The ground-state spin of Ni₁₄ as a pair of 7-rings joined by one bond

All 14 sites are Ni²⁺ (s = 1). H = Σ J Sᵢ·Sⱼ over 15 bonds (model values, cm⁻¹):
J = 12 on 1–2, 1–7, 4–5, 8–9, 8–14, 11–12
J = 8 on 2–3, 3–4, 5–6, 6–7, 9–10, 10–11, 12–13, 13–14
J = −8 on 1–8
Without diagonalizing, which total spin from 0 to 14 has the least energy E(S)? M is the total Sᶻ.

Bounds are rounded outwards (lower ones down, upper ones up) unless marked “about”. Differences and the percentage come from the printed bounds.

Lieb–Mattis fails on the loop 1–2–3–4–5–6–7–1, with its 7 antiferromagnetic bonds. A best collinear state turns 2, 4, 7, 9, 11, 14 down and frustrates 5–6, 12–13, for an energy −144 + 2×16 = −112 and |M| = 2. Others tie with it at |M| = 0. A matrix-product state certifies E(0) ≤ −189.22. Any sector with a lower bound above that is out.

Split H − 24M into solvable pieces, whose minima add up to a lower bound. S(A) sums the spins on the sites A, and a ⊗ b → c gives the sizes of two spins and of their sum. M′ is a piece's own M:
  12 S₁·S₂ − 12M′ is least at 1 ⊗ 1 → 0: 12×(−2) − 12×0 = −24; likewise S₁·S₇, S₈·S₉ and S₈·S₁₄
  −8 S₁·S₈ is least at 1 ⊗ 1 → 2: 8×(−1) = −8
  8 S₂·S₃ − 12M′ is least at 1 ⊗ 1 → 1: 8×(−1) − 12×1 = −20; likewise S₆·S₇, S₉·S₁₀ and S₁₃·S₁₄
  4 S₃·S₄ − 4M′ is least at 1 ⊗ 1 → 0: 4×(−2) − 4×0 = −8; likewise S₅·S₆, S₁₀·S₁₁ and S₁₂·S₁₃
  4 S₄·S₅ − 4M′ is least at 1 ⊗ 1 → 0: 4×(−2) − 4×0 = −8; likewise S₁₁·S₁₂
  4 S₄·S(3,5) − 8M′ is least at 1 ⊗ 2 → 1: 4×(−3) − 8×1 = −20; likewise S₅·S(4,6), S₁₁·S(10,12) and S₁₂·S(11,13)
Bonds in several pieces get their full J: 2×4 = 8 on 3–4; 3×4 = 12 on 4–5 (and bonds equivalent by symmetry). The pieces' fields total 2×12 = 24 on 1, 2, 7, 8, 9, 14; 12 + 8 + 4 = 24 on 3, 6, 10, 13; 2×8 + 2×4 = 24 on 4, 5, 11, 12. The sum is −4×24 − 8 − 4×20 − 4×8 − 2×8 − 4×20 = −312, so at M = S, E(S) ≥ −312 + 24S. That reaches −189.22 at S ≈ 5.12, and excludes S ≥ 6.

A moment bound minimizes ⟨H⟩ requiring only ⟨O†O⟩ ≥ 0 for spin polynomials O of a given degree (at degree 3, scalars and vectors on connected sites), and that S² acts as S(S+1) in the moments used. Optimality adds two facts about a sector's lowest state: ⟨[H, Sᵢ·Sⱼ×Sₖ]⟩ = 0, and ⟨[O, [H, O]]⟩ ≥ 0 for O = Σ c Sᵢ·Sⱼ. Certified bounds on E(S) (costs are for S = 0), with a dash where one wasn't run:
S | multiplets | degree 1 (22 moments, <0.1 s) ≥ | degree 2 (704, 0.6 s) ≥ | + optimality (704, 0.8 s) ≥ | + degree 3 (1289, 2 s) ≥ | trial ≤
0 | 30,537 | −262.11 | −191.54 | −191.02 | −189.68 | −189.22
1 | 83,097 | −259.75 | −189.22 | −188.55 | −186.85 | −183.18
2 | 113,841 | −254.70 | −183.67 | – | – | –
3 | 118,482 | −247.13 | −175.12 | – | – | –
4 | 102,102 | −237.01 | −163.45 | – | – | –
5 | 75,075 | −224.33 | −148.68 | – | – | –
The spins not listed are already excluded.

Degree 1 removes none; degree 2 removes S = 2 to 5; optimality removes S = 1. E(0) is enclosed to 0.46 cm⁻¹ (0.24% of 189.22). So the ground state has S = 0. The lowest level of another spin lies between −186.85 + 189.22 = 2.37 and −183.18 + 189.68 = 6.5 cm⁻¹ higher. In H − hM, no higher spin crosses before h = 2.37 cm⁻¹, about 2.5 T at g = 2 (0.9337 cm⁻¹ per tesla).

Uncertified, symmetrized ⟨Sᵢ·Sⱼ⟩ at S = 0 in the last relaxation (trial state in brackets), for one bond of each symmetry class: −1.37 (−1.37) on 1–2, 0.58 (0.56) on 1–8, −1.32 (−1.31) on 2–3, −1.32 (−1.32) on 3–4, −1.45 (−1.45) on 4–5.